A particle in a pentomino

· A ·
B C D
· E ·

A to E are unit squares. Bound the lowest eigenvalue λ of the continuum −∇² in the lettered region, with ψ = 0 on its walls. Then bound the probabilities of some well-occupied squares.

Bounds, including those on probabilities, are rounded outwards (lower ones down, upper ones up). Gaps and the probabilities' ranges come from the printed bounds.

Enlarging the region lowers λ, so the enclosing 3×3 box gives λ ≥ π²(1/9 + 1/9) ≥ 2.193. Rounding it into a disc of the same area 5 also lowers it (Faber–Krahn), so λ ≥ 2.4048²π/5 ≥ 3.633. Along a wall-to-wall chord of length ℓ, the kinetic energy is at least π²/ℓ² per unit probability. Summed over the axis-parallel chords through a point, 1/ℓ² is 1/9 + 1/9 = 2/9 in C; 1/9 + 1 = 10/9 in A, B, D and E. So λ ≥ 2π²/9 ≥ 2.193.

The inscribed 1×3 rectangle ACE gives λ ≤ 10π²/9 ≤ 10.97. A better trial state mixes the normalized ground states of two rectangles, each extended by zero: u₁ on ACE (1×3, level 10.97) and u₂ on BCD (3×1, level 10.97). Where they overlap, (∫uᵢuⱼ, ∫∇uᵢ·∇uⱼ) is (0.512, 1.13) for u₁u₂. These are rounded to the safe side, and ψ = u₁ + u₂ has ∫ψ² ≥ 3.024 and ∫|∇ψ|² ≤ 24.2, so λ ≤ 8.003.

Hersch's method gives each shared edge its own number p, and adds p∫ψ² over that edge to the energy on one side and −p∫ψ² on the other, which changes nothing in total. Each square then separates into intervals with these Robin coefficients at their ends (∞ at walls), and λ is at least the lowest square's level. The table gives each interval's two coefficients and its ground state, with rounded constants and coordinates measured within the square, and adds up the exact levels, each rounded down.

square | x ends: ground state | y ends: ground state | level ≥
A | (∞, ∞): sin(πx) | (−2, ∞): sinh(1.92(1−y)) | 9.86 − 3.67 = 6.19
B | (∞, −2): sinh(1.92x) | (∞, ∞): sin(πy) | −3.67 + 9.86 = 6.19
C | (2, 2): cos(1.72x − 0.86) | (2, 2): cos(1.72y − 0.86) | 2.96 + 2.96 = 5.92
D | (−2, ∞): sinh(1.92(1−x)) | (∞, ∞): sin(πy) | −3.67 + 9.86 = 6.19
E | (∞, ∞): sin(πx) | (∞, −2): sinh(1.92y) | 9.86 − 3.67 = 6.19

Hence λ ≥ 5.92, set by C. Subdividing tightens this. Each row below uses the optimal p on its grid for the lower bound, and Rayleigh–Ritz with piecewise biquadratic functions for the upper one. Graded parts grow as 1:3:5:… from both ends.

parts per side | numbers p | functions | lower | upper | gap/upper | time
1 | 4 | 9 | 6.01 | 6.84 | 12% | 8 ms
2 equal | 28 | 57 | 6.01 | 6.77 | 11% | 10 ms
4 equal | 136 | 273 | 6.29 | 6.69 | 6.0% | 20 ms
8 equal | 592 | 1185 | 6.46 | 6.66 | 3.0% | 60 ms
8 graded | 592 | 1185 | 6.556 | 6.637 | 1.2% | 60 ms
16 graded | 2464 | 4929 | 6.609 | 6.634 | 0.38% | 0.2 s

The certificate's 5.92 closes 76% of the gap between Faber–Krahn's 3.633 and the upper bound 6.634.

Add a potential ±v where the ground state has probability P. As a trial state it gives λ(±v) ≤ λ ± vP, so with λ ≤ 6.634, Hersch's lower bounds on λ(+v) and λ(−v) confine P.

place | v | λ(+v) ≥ | λ(−v) ≥ | proved range of P | best trial state
C | 2 | 7.950 | 5.155 | 65.8% to 74.0% | 70.1%
A | 2 | 6.723 | 6.416 | 4.4% to 10.9% | 7.5%